Casimir inequalities for a spin-½ Heisenberg strip with three sites, one square and three pentagons per cell

Each cell n ∈ ℤ has spins aₙ, bₙ and cₙ of length ½ (ħ = 1), and

H = Σₙ [aₙ·bₙ + bₙ·aₙ₊₁ + aₙ·cₙ + cₙ·aₙ₊₂ + cₙ·cₙ₊₁].

Bound the ground-state energy per cell, e, in exact rationals by adding angular momenta.

Bounds and percentage ranges are rounded outwards (lower ends down, upper ends up), but a fraction's decimal after ≈ is rounded to the nearest. The gap and percentages come from the printed bounds.

Averaged over n, let x = ⟨aₙ·bₙ + bₙ·aₙ₊₁⟩/2, y = ⟨aₙ·cₙ + cₙ·aₙ₊₂⟩/2 and z = ⟨cₙ·cₙ₊₁⟩, so that e = 2x + 2y + z. A block here is two groups of spins, with one coupling inside each and one between them. The pairs in a group of total length A add up to [A(A + 1) − Σs(s + 1)]/2, and groups of lengths A ≥ B have a scalar product in [−B(A + 1), AB]. A block's lowest level, averaged over its images under the lattice's symmetries, is a linear inequality on the means, and a linear program combines these.

Single bonds give x ≥ −3/4, y ≥ −3/4 and z ≥ −3/4, so e ≥ −3/2 − 3/2 − 3/4 = −15/4 = −3.75.

Blocks of three spins:
- b₁·(a₁ + a₂) ≥ −½×(1 + 1), so x ≥ −1/2 (the last optimum had −3/4).
- c₁·(a₁ + a₃) ≥ −½×(1 + 1), so y ≥ −1/2 (was −3/4).
- c₂·(c₁ + c₃) ≥ −½×(1 + 1), so z ≥ −1/2 (was −3/4).
Then e = 2x + 2y + z ≥ −1 − 1 − 1/2 = −5/2 = −2.5. An optimal point is x = −1/2, y = −1/2, z = −1/2.

Blocks of four spins:
- a₂·(b₁ + b₂ + c₂) ≥ −½×(3/2 + 1), so 2x + y ≥ −5/4 (was −3/2).
- c₁·(a₁ + c₂ + a₃) ≥ −½×(3/2 + 1), so 2y + z ≥ −5/4 (was −3/2).
- c₂·(c₁ + a₂ + c₃) ≥ −½×(3/2 + 1), so y + 2z ≥ −5/4 (was −3/2).
Then e = (2x + y) + (1/3)(2y + z) + (1/3)(y + 2z) ≥ −5/4 − 5/12 − 5/12 = −25/12 ≈ −2.0833. An optimal point is x = −5/12, y = −5/12, z = −5/12.

Blocks of five spins:
- c₂·(c₁ + a₂ + c₃ + a₄) ≥ −½×(2 + 1), so y + z ≥ −3/4 (was −5/6).
Then e = (2x + y) + (y + z) ≥ −5/4 − 3/4 = −2. An optimal point is x = −1/2, y = −1/4, z = −1/2. Such blocks of six gain nothing in x, y and z alone.

Bring in the uncoupled p = ⟨bₙ·cₙ + cₙ·bₙ₊₁⟩/2, q = ⟨bₙ·bₙ₊₁⟩ and r = ⟨bₙ·cₙ₊₁ + cₙ·bₙ₊₂⟩/2, which must cancel in the end:
- a₃·(c₁ + b₂ + b₃ + c₃) ≥ −½×(2 + 1), so x + y ≥ −3/4.
- With b₁ + b₂ + c₂ of length ½ or 3/2, 3 a₂·(b₁ + b₂ + c₂) + b₁·b₂ + b₁·c₂ + b₂·c₂ is at least −9/4 − 3/4 = −3 or −15/4 + 3/4 = −3, so 6x + 3y + p + q + r ≥ −3.
- With c₁ + c₂ of length 0 or 1, −2 b₁·(c₁ + c₂) + c₁·c₂ is at least 0 − 3/4 = −3/4 or −1 + 1/4 = −3/4, so z − 2p − 2r ≥ −3/4.
- b₁·b₂ ≤ ½×½, so q ≤ 1/4.
Then e = (2/7)(x + y) + (2/7)(6x + 3y + p + q + r) + (6/7)(y + z) + (1/7)(z − 2p − 2r) − (2/7)q ≥ −3/14 − 6/7 − 9/14 − 3/28 − 1/14 = −53/28 ≈ −1.8929. An optimal point is x = −11/28, y = −5/14, z = −11/28, p = 5/56, q = 1/4, r = 5/56.

Bring in the uncoupled t = ⟨cₙ·cₙ₊₂⟩, which must cancel in the end:
- With c₁ + b₂ + b₃ + c₃ of length 0, 1 or 2, 4 a₃·(c₁ + b₂ + b₃ + c₃) + c₁·b₂ + c₁·b₃ + c₁·c₃ + b₂·b₃ + b₂·c₃ + b₃·c₃ is at least 0 − 3/2 = −3/2, −4 − 1/2 = −9/2 or −6 + 3/2 = −9/2, so 8x + 8y + 2p + q + 2r + t ≥ −9/2.
- c₁·c₃ ≤ ½×½, so t ≤ 1/4.
Then e = (1/4)(8x + 8y + 2p + q + 2r + t) + (3/4)z + (1/4)(z − 2p − 2r) − (1/4)q − (1/4)t ≥ −9/8 − 3/8 − 3/16 − 1/16 − 1/16 = −29/16 = −1.8125. An optimal point is x = −13/32, y = −1/4, z = −1/2, p = 1/16, q = 1/4, r = 1/16, t = 1/4.

All two-group blocks of up to six among nine consecutive spins (ordered a₁, b₁, c₁, a₂, …), with 16 unknowns, give e ≥ −1.7799 from 13 inequalities, a separate certificate that is not printed. The uncoupled p, q, r and t were picked with hindsight, by trying subsets of the means in this program's certificate.

From above, take products of blocks in which two groups at full length are coupled to their least total spin. The projection theorem gives the moments, and a bond between blocks has their product. Periods of 1, 2 and 3 cells were searched.
- Single spins, repeated every cell: point a₁ up and b₁, c₁ down. Then x = −1/4, y = −1/4 and z = 1/4, so e ≤ −3/4 = −0.75.
- Pairs, repeated every two cells: couple a₁ with b₁ to a singlet, so that ⟨a₁·b₁⟩ = −3/4; likewise c₁ with c₂; likewise a₂ with b₂. Then x = (−2×3/4 + 2×0)/4 = −3/8, y = 0 and z = (−3/4 + 0)/2 = −3/8, so e ≤ −9/8 = −1.125.
- Up to five spins, repeated every three cells: couple a₁ with b₁ to a singlet, so that ⟨a₁·b₁⟩ = −3/4; couple b₂ + b₃ (spin 1) with a₃ to total spin ½, pointing up, so that, for example, ⟨b₂·a₃⟩ = −1/2, ⟨bᶻ₂⟩ = 1/3 and ⟨aᶻ₃⟩ = −1/6; couple c₃ + c₅ (spin 1) with c₄ + a₅ (spin 1) to a singlet, so that, for example, ⟨c₃·c₄⟩ = −1/2. Then x = (−3/4 + 3×0 − 2×1/2)/6 = −7/24, y = (4×0 − 2×1/2)/6 = −1/6 and z = (−2×1/2 + 0)/3 = −1/3, so e ≤ −5/4 = −1.25.

Numerically, locally translation-invariant density matrices on 11 spins certify e ≥ −1.579 (1 s for the best cluster tried), and a matrix-product state of bond dimension 32 certifies e ≤ −1.524 (2 s). The gap between the rational bounds −1.7799 (from all two-group blocks) and −5/4 is 0.530, about 35% of |e| ≈ 1.524. By the numerical bounds, the rational lower bound's own error is 37 to 49% of that gap.

The matrix-product state has x = −0.363, y = −0.230, z = −0.338, p = 0.052, q = 0.195, r = 0.054 and t = 0.174 (uncertified). Its excess over −29/16 is the sum of each inequality's slack times its multiplier:

inequality | slack | multiplier | product
8x + 8y + 2p + q + 2r + t ≥ −9/2 | 0.337 | 1/4 | 0.084
z ≥ −1/2 | 0.162 | 3/4 | 0.122
z − 2p − 2r ≥ −3/4 | 0.200 | 1/4 | 0.050
q ≤ 1/4 | 0.055 | 1/4 | 0.014
t ≤ 1/4 | 0.076 | 1/4 | 0.019

These products, from the rounded means, add up to 0.289.